Anticommutation bounds for Ising bonds with mixed axes in a field on an 11-site fragment of the body-centred cubic lattice

With Pauli matrices X, Y, Z on 11 sites, H is the sum of
−XᵢXⱼ on i–j = 1–5, 2–5, 2–6, 3–6, 4–7, 4–8, 5–9, 6–10
−ZᵢZⱼ on i–j = 1–7, 2–7, 2–8, 3–8, 7–9, 7–11, 8–10, 8–11
−Zᵢ on every site
Bound its lowest eigenvalue E₀.

Bounds, including those on the stars' eigenvalues, are rounded outwards (lower ones down, upper ones up). Percentages come from the printed bounds.

The 27 terms alone give E₀ ≥ −27×1 = −27. If strings P anticommute in pairs, (Σ cP)² = Σ c². Split H into such groups, and add up their minima:
  −X₁X₅ − Z₁ ≥ −√2
  −X₂X₅ − Z₅ ≥ −√2
  −X₂X₆ − Z₆ ≥ −√2
  −X₃X₆ − Z₃ ≥ −√2
  −X₄X₇ − Z₇Z₁₁ ≥ −√2
  −X₄X₈ − Z₈Z₁₁ ≥ −√2
  −X₅X₉ − Z₉ ≥ −√2
  −X₆X₁₀ − Z₁₀ ≥ −√2
  the 11 terms left, one by one, ≥ −11
So E₀ ≥ −8×√2 − 11×1 ≥ −22.314.

Halving some terms between two groups does better:
  −0.5X₁X₅ − Z₁Z₇ ≥ −√1.25
  −0.5X₁X₅ − Z₁ ≥ −√1.25
  −0.5X₂X₅ − Z₂ ≥ −√1.25
  −0.5X₂X₅ − Z₅ ≥ −√1.25
  −0.5X₂X₆ − Z₂Z₇ ≥ −√1.25
  −0.5X₂X₆ − Z₆ ≥ −√1.25
  −0.5X₃X₆ − Z₃Z₈ ≥ −√1.25
  −0.5X₃X₆ − Z₃ ≥ −√1.25
  −0.5X₄X₇ − Z₇Z₁₁ ≥ −√1.25
  −0.5X₄X₇ − Z₇ ≥ −√1.25
  −0.5X₄X₈ − Z₂Z₈ ≥ −√1.25
  −0.5X₄X₈ − Z₈ ≥ −√1.25
  −0.5X₅X₉ − Z₇Z₉ ≥ −√1.25
  −0.5X₅X₉ − Z₉ ≥ −√1.25
  −0.5X₆X₁₀ − Z₈Z₁₀ ≥ −√1.25
  −0.5X₆X₁₀ − Z₁₀ ≥ −√1.25
  −Z₈Z₁₁ ≥ −1
  −Z₄ ≥ −1
  −Z₁₁ ≥ −1
So E₀ ≥ −16×√1.25 − 3×1 ≥ −20.889.

Or split H into stars, each with the field on a site and half of each of its bonds. Their lowest eigenvalues are at least −1.582 for {1,3,9,10}, −2.237 for {2}, −1.415 for {4}, −1.803 for {5,6}, −3.042 for {7,8} and −2 for {11}, so E₀ ≥ −21.67.

From above, take a stabilizer state with Z₁ = Z₂ = Z₃ = Z₄ = Z₅ = Z₆ = Z₇ = Z₈ = Z₉ = Z₁₀ = Z₁₁ = +1. Then Z₁Z₇ = Z₁·Z₇ = +1, Z₂Z₇ = Z₂·Z₇ = +1, Z₂Z₈ = Z₂·Z₈ = +1, Z₃Z₈ = Z₃·Z₈ = +1, Z₇Z₉ = Z₇·Z₉ = +1, Z₇Z₁₁ = Z₇·Z₁₁ = +1, Z₈Z₁₀ = Z₈·Z₁₀ = +1 and Z₈Z₁₁ = Z₈·Z₁₁ = +1. The other 8 terms average 0, as each anticommutes with one of these (X₁X₅ with Z₁, X₂X₅ with Z₂, X₂X₆ with Z₂, X₃X₆ with Z₃, X₄X₇ with Z₄, X₄X₈ with Z₄, X₅X₉ with Z₅, X₆X₁₀ with Z₆). So E₀ ≤ −19×1 = −19.

A Lanczos vector on 2048 states certifies E₀ ≤ −20.09878. Relative to that upper bound, the groups are 3.9% off, the stars 7.8% and the stabilizer state 5.5%. A moment bound minimizes ⟨H⟩ requiring only ⟨O†O⟩ ≥ 0, for O in the span of 1 and:
  the 33 single Paulis (46 moments after symmetry): E₀ ≥ −21.124, 5.1% off
  the 27 terms, knowing only which anticommute (Lovász): E₀ ≥ −20.703, 3.0% off
  the terms, with their true products (99 moments): E₀ ≥ −20.566, 2.3% off
  + all strings on a site or bond (340 moments, 0.3 s): E₀ ≥ −20.09956, 0.0039% off
  + products of touching terms (556 moments, 0.6 s): E₀ ≥ −20.09911, 0.0016% off
  + products of any two terms (1712 moments, 19 s): E₀ ≥ −20.09879, <0.001% off

Uncertified means of each type of term:
term | Lovász | last relaxation | a ground state
XX | 0.407 | 0.279 | 0.279
ZZ | 0.913 | 0.940 | 0.940
Z | 0.922 | 0.941 | 0.941